Seven strictly correlated electrons in a power-law cloud

In continuous three-dimensional space, seven electrons have a density ρ ∝ (1 + r²/4)⁻⁴. Pairs at distance d repel with w = exp(−d/5)/d. V is the least mean repulsion of any plan, a joint distribution of the 7 positions with density ρ.

Bounds on V are rounded outwards (lower ones down, upper ones up), and percentages come from the printed numbers unless stated otherwise.

A first bound uses only ∫r²ρ = 7·4 = 28. As Σ_{i<j} d² = 7Σ|r_i|² − |Σr_i|², the mean d² of the 21 pairs is at most (1/3)·28 ≈ 9.33, and since w is falling and convex in d², V is at least 21 times w at that d²: V ≥ 3.73.

Upper bounds. The mean number N(r) within r is 1, 2, … at r = 0.777, 1.07, 1.33, 1.63, 2.01, 2.62. Cut ρ into 1400 thin shells of equal weight, deal them into 200 equally likely configurations, optimize each one's angles and rotate it at random. Placing electrons at N(r) = t, 1 + t, 2 + t, … for 0 < t < 1 gives V ≤ 5.7839, the zigzag t, 2 − t, 2 + t, 4 − t, 4 + t, … gives 5.7305, and annealing the deal gives 5.7227 (8 s).

Lower bounds. Suppose w ≥ g = u(r) + u(r′) + Σ_{l≤L} K_l(r, r′) P_l(cos θ) at all radii and mutual angles θ, where each kernel K_l is positive semidefinite. Summed over all pairs and self-pairs, its term is a sum of squared multipole moments, which average at least those of ρ (zero for l > 0). So V ≥ 6∫ρu + ½∬ρρK₀ − ½Σ∫ρK_l(r, r). A semidefinite program finds g in 18 radial splines, and interval arithmetic checks it everywhere, lowering it slightly where needed. Gaps to the best plan are relative to its repulsion:
L | unknowns | V ≥ | gap | time | g at r = r′ = 1.5
0 | 171 | 4.0765 | 29% | 5 s | 0.183
1 | 342 | 5.5757 | 2.6% | 8 s | 0.303 + 0.165 cos θ
2 | 513 | 5.7144 | 0.15% | 12 s | 0.339 + 0.216 cos θ + 0.061 P₂
3 | 684 | no gain | 0.15% | 14 s | 0.339 + 0.216 cos θ + 0.061 P₂
4 | 855 | 5.7145 | 0.14% | 19 s | 0.339 + 0.216 cos θ + 0.061 P₂
Terms of g under 0.0005 in size are left out.

So 5.7145 ≤ V ≤ 5.7227. What follows is uncertified. In the best plan, multipole fluctuations account for 7% of the unrounded gap (l = 0), 25% (l = 1) and 17% (l = 2). The rest is any other l, w − g on the plan's pairs, and discretization.

The bound's derivative approximates the Kantorovich potential v = δV/δρ; a trap −v would balance the repulsion. The last three columns are averages over the best plan, for an electron at r and for the count within r:
r | N(r) | ρ | v − v(4.2) | outward force | distance to nearest neighbour | count's variance
0.42 | 0.20 | 0.60 | 2.44 | 0.75 | 1.4 | 0.16
0.63 | 0.59 | 0.49 | 2.27 | 0.92 | 1.4 | 0.24
0.85 | 1.23 | 0.37 | 2.06 | 1.0 | 1.4 | 0.18
1 | 1.76 | 0.29 | 1.90 | 1.1 | 1.5 | 0.26
1.2 | 2.50 | 0.21 | 1.69 | 1.1 | 1.5 | 0.90
1.4 | 3.24 | 0.14 | 1.49 | 0.99 | 1.6 | 0.90
1.6 | 3.91 | 0.098 | 1.30 | 0.91 | 1.7 | 0.15
1.8 | 4.49 | 0.066 | 1.12 | 0.82 | 1.8 | 0.64
2.1 | 5.20 | 0.036 | 0.891 | 0.71 | 2.0 | 0.98
2.4 | 5.71 | 0.020 | 0.694 | 0.60 | 2.3 | 0.54
3.1 | 6.41 | 0.0053 | 0.344 | 0.41 | 2.8 | 0.24
4.2 | 6.80 | 0.00083 | 0 | 0.23 | 3.7 | 0.16

How closely the rounded series for g follow w at r = r′ = 1.5 (rounded and not yet lowered, they can slightly exceed it):
θ | w | L = 1 | L = 2 | L = 4
15° | 2.361 | 0.462 | 0.603 | 0.603
30° | 1.103 | 0.446 | 0.564 | 0.564
45° | 0.692 | 0.420 | 0.507 | 0.507
60° | 0.494 | 0.386 | 0.439 | 0.439
75° | 0.380 | 0.346 | 0.371 | 0.371
90° | 0.308 | 0.303 | 0.309 | 0.309
105° | 0.261 | 0.260 | 0.259 | 0.259
120° | 0.229 | 0.221 | 0.223 | 0.223
150° | 0.193 | 0.160 | 0.190 | 0.190
180° | 0.183 | 0.138 | 0.184 | 0.184

Each program's dual is a relaxed pair distribution. In any plan 7 + 2⟨Σ_{i<j} P_l(cos θ)⟩ is a mean square, but these distributions need to keep it nonnegative only for l ≤ L:
l | L = 1 | L = 2 | L = 4 | plan
1 | 0.4 | 0.5 | 0.4 | 0.7
2 | −9 | 1.2 | 1.3 | 0.6
3 | 16 | 4 | 2.7 | 1.0
4 | 15 | 20 | 21 | 21
5 | −0.1 | 2.5 | 0.5 | 1.5
6 | 5 | 12 | 12 | 9

Some of the plan's configurations, as radii and angles from the outermost, with their repulsion before rounding:
3.0 at 0°, 1.9 at 93°, 1.7 at 90°, 1.6 at 90°, 1.4 at 86°, 1.1 at 179°, 0.33 at 19°: repulsion 5.92
3.1 at 0°, 2.1 at 100°, 2.1 at 100°, 1.3 at 82°, 1.3 at 81°, 1.0 at 176°, 0.49 at 44°: repulsion 5.81
4.9 at 0°, 1.7 at 95°, 1.6 at 91°, 1.6 at 90°, 1.5 at 86°, 0.81 at 178°, 0.59 at 9°: repulsion 5.59
3.9 at 0°, 2.1 at 107°, 2.1 at 106°, 1.3 at 77°, 1.2 at 76°, 0.83 at 173°, 0.67 at 44°: repulsion 5.65
2.8 at 0°, 2.8 at 114°, 2.3 at 106°, 1.1 at 78°, 0.97 at 71°, 0.97 at 172°, 0.74 at 67°: repulsion 5.64